Band minimum with Rashba spin–orbit coupling, in a square lattice with plane group p4mm

A spin-½ particle in the infinite plane has H = p² + 1.5 p₁σy − 1.5 p₂σx + V, where p₁ and p₂ are the components of −i∇ along ∇x and across it (on the side of ∇y), and

V = 0.5 C₁ − 0.5 C₂ − 0.2 C₃ − 0.4 C₄
C₁ = cos x + cos y
C₂ = cos x cos y
C₃ = cos 2x + cos 2y
C₄ = cos 2x cos y + cos x cos 2y

Lengths are in units of a/2π and energies of (2πħ/a)²/2m, for a square of side a. Reciprocal vectors G = (h, j) have integer entries, and |G|² = h² + j². Bound its least energy E₁ over all Bloch vectors.

Bounds are rounded outwards (lower ones down, upper ones up), and squared distances are rounded up. Percentages come from the printed numbers.

Term by term V ≥ −(0.5×2 + 0.5×1 + 0.2×2 + 0.4×2) = −2.7, and subdividing the cell proves V ≥ v = −1.13. First bound E₀, the least energy of p² + V, whose eigenfunction is positive and so fully symmetric.

function | t = p² | mean square
f₁ = 1 | 0 | 1
f₂ = cos x + cos y | 1 | 1
f₃ = cos x cos y | 2 | 1/4
f₄ = cos 2x + cos 2y | 4 | 1
f₅ = cos 2x cos y + cos x cos 2y | 5 | 1/2
f₆ = cos 2x cos 2y | 8 | 1/4
f₇ = cos 3x + cos 3y | 9 | 1
f₈ = cos 3x cos y + cos x cos 3y | 10 | 1/2

C₁f₁ = f₂
C₂f₁ = f₃
C₃f₁ = f₄
C₄f₁ = f₅
Vf₁ = 0.5 f₂ − 0.5 f₃ − 0.2 f₄ − 0.4 f₅
C₁f₂ = f₁ + 2 f₃ + (1/2) f₄
C₂f₂ = (1/2) f₂ + (1/2) f₅
C₃f₂ = (1/2) f₂ + f₅ + (1/2) f₇
C₄f₂ = f₃ + (1/2) f₄ + f₆ + (1/2) f₈
Vf₂ = 0.5 f₁ − 0.35 f₂ + 0.6 f₃ + 0.05 f₄ − 0.45 f₅ − 0.4 f₆ − 0.1 f₇ − 0.2 f₈

Orthogonal to f₁ and f₂, p² + V ≥ t + v ≥ 2 − 1.13 = 0.87. So E = −0.393 is a lower bound if the Schur complement of p² + V − E on f₁ and f₂ is nonnegative. Each other function lowers that by at most the product of its couplings over t + v − E, which leaves [[a, b], [b, c]], with
a = 0.393 − 0.0625/1.263 − 0.04/3.263 − 0.08/4.263 ≥ 0.3124
c = 1.043 − 0.09/1.263 − 0.0025/3.263 − 0.10125/4.263 − 0.04/7.263 − 0.01/8.263 − 0.02/9.263 ≥ 0.9383
|b| = |0.5 + 0.075/1.263 + 0.01/3.263 − 0.09/4.263| ≤ 0.5414
As a > 0 and ac ≥ b², E₀ ≥ −0.393. From above, f₁ + u f₂ has energy (u + 0.65 u²)/(1 + u²), and u = −0.54 gives E₀ ≤ −0.271. More functions give −0.3478 ≤ E₀ ≤ −0.3477.

Without V the least energy is min [p² − 1.5 |p|] = −0.5625, so E₁ ≥ −1.693. Multiplying the minimizing spinor plane wave by that eigenfunction gives E₁ ≤ E₀ − 0.5625 ≤ −0.910. Completing squares, H = (p₁ + 0.75σy)² + (p₂ − 0.75σx)² − 1.125 + V. A gauge field, even a matrix one, can't bring the kinetic energy below that of the spinor's modulus, so this diamagnetic inequality gives E₁ ≥ E₀ − 1.125 ≥ −1.473. Or give a share s of p² to the spin terms and the rest to V, and add the two parts' least energies. These rows include the best of s = 0.1, 0.2, …, 0.9:

s | spin part ≥ | lattice part ≥ | E₁ ≥
0.6 | −0.938 | −0.636 | −1.574
0.8 | −0.704 | −0.805 | −1.509

V's symmetries, with the spin turned to match, and time reversal leave 1/8 of the zone, a triangle with corners Γ = (0, 0), X = (1/2, 0) and M = (1/2, 1/2). Keep 138 spinor waves, and use H ≥ p² − 1.5 |p| − 1.13 on the rest, with |p| ≥ |G| − max |k|, in a Schur complement at energy 0.5, to get a lower matrix. Cut the domain into cells, and let μ be the lower matrix's least eigenvalue at k, which is at most the lowest band there. For any point c, μ − |k − c|² is concave in k, so its least value at the corners bounds the whole cell. With rounded entries, eight triangles give E₁ ≥ −1.162:

corners | μ there | c | squared distance to c | least difference
Γ, (1/4, 0), (1/4, 1/4) | −1.113, −1.130, −1.142 | (0.16, 0.15) | 0.049, 0.031, 0.019 | −1.162
(1/4, 0), (3/8, 1/8), (1/4, 1/4) | −1.130, −1.137, −1.142 | (0.25, 0.15) | 0.023, 0.017, 0.010 | −1.154
(1/4, 0), X, (3/8, 1/8) | −1.130, −1.126, −1.137 | (0.37, 0.04) | 0.016, 0.019, 0.008 | −1.146
(1/4, 1/4), (3/8, 1/8), (1/2, 1/4) | −1.142, −1.137, −1.145 | (0.38, 0.25) | 0.017, 0.016, 0.015 | −1.160
(1/4, 1/4), (1/2, 1/4), (3/8, 3/8) | −1.142, −1.145, −1.149 | (0.38, 0.27) | 0.018, 0.015, 0.012 | −1.161
(3/8, 1/8), X, (1/2, 1/4) | −1.137, −1.126, −1.145 | (0.49, 0.16) | 0.015, 0.026, 0.009 | −1.154
(3/8, 3/8), (1/2, 1/4), (1/2, 3/8) | −1.149, −1.145, −1.148 | (0.43, 0.32) | 0.007, 0.010, 0.008 | −1.156
(3/8, 3/8), (1/2, 3/8), M | −1.149, −1.148, −1.144 | (0.43, 0.42) | 0.006, 0.007, 0.012 | −1.156

Ritz's value at (25/64, 25/64), found by the bisection below, gives E₁ ≤ −1.148227. The slack is the distance to the best upper bound, as a share of E₀ − E₁ ≈ 0.801. Now bisect the worst cell repeatedly, each half keeping its parent's bound if that is better. Here the corner values and distances aren't rounded.

method | E₁ ≥ | slack | time
diamagnetic | −1.473 | 41% | –
sharing, s = 0.8 | −1.509 | 45% | –
one triangle | −1.254 | 13% | 11 ms
eight triangles | −1.160 | 1.5% | 0.1 s
30 triangles | −1.1495 | 0.16% | 0.4 s
120 triangles | −1.148245 | 0.0022% | 1.9 s

So −1.148245 ≤ E₁ ≤ −1.148227. At Γ the band is at least −1.113, so the minimum isn't there. The spin terms gain between 1.42 and 1.43 times what they do without V. At other couplings:

spin–orbit terms times | E₀ − E₁ | without V | a near-best k
0.5 | [0.224, 0.225] | 0.141 | (0.34, 0.34)
1 | [0.800, 0.801] | 0.563 | (0.39, 0.39)
1.5 | [1.604, 1.606] | 1.266 | (0.03, 0.03)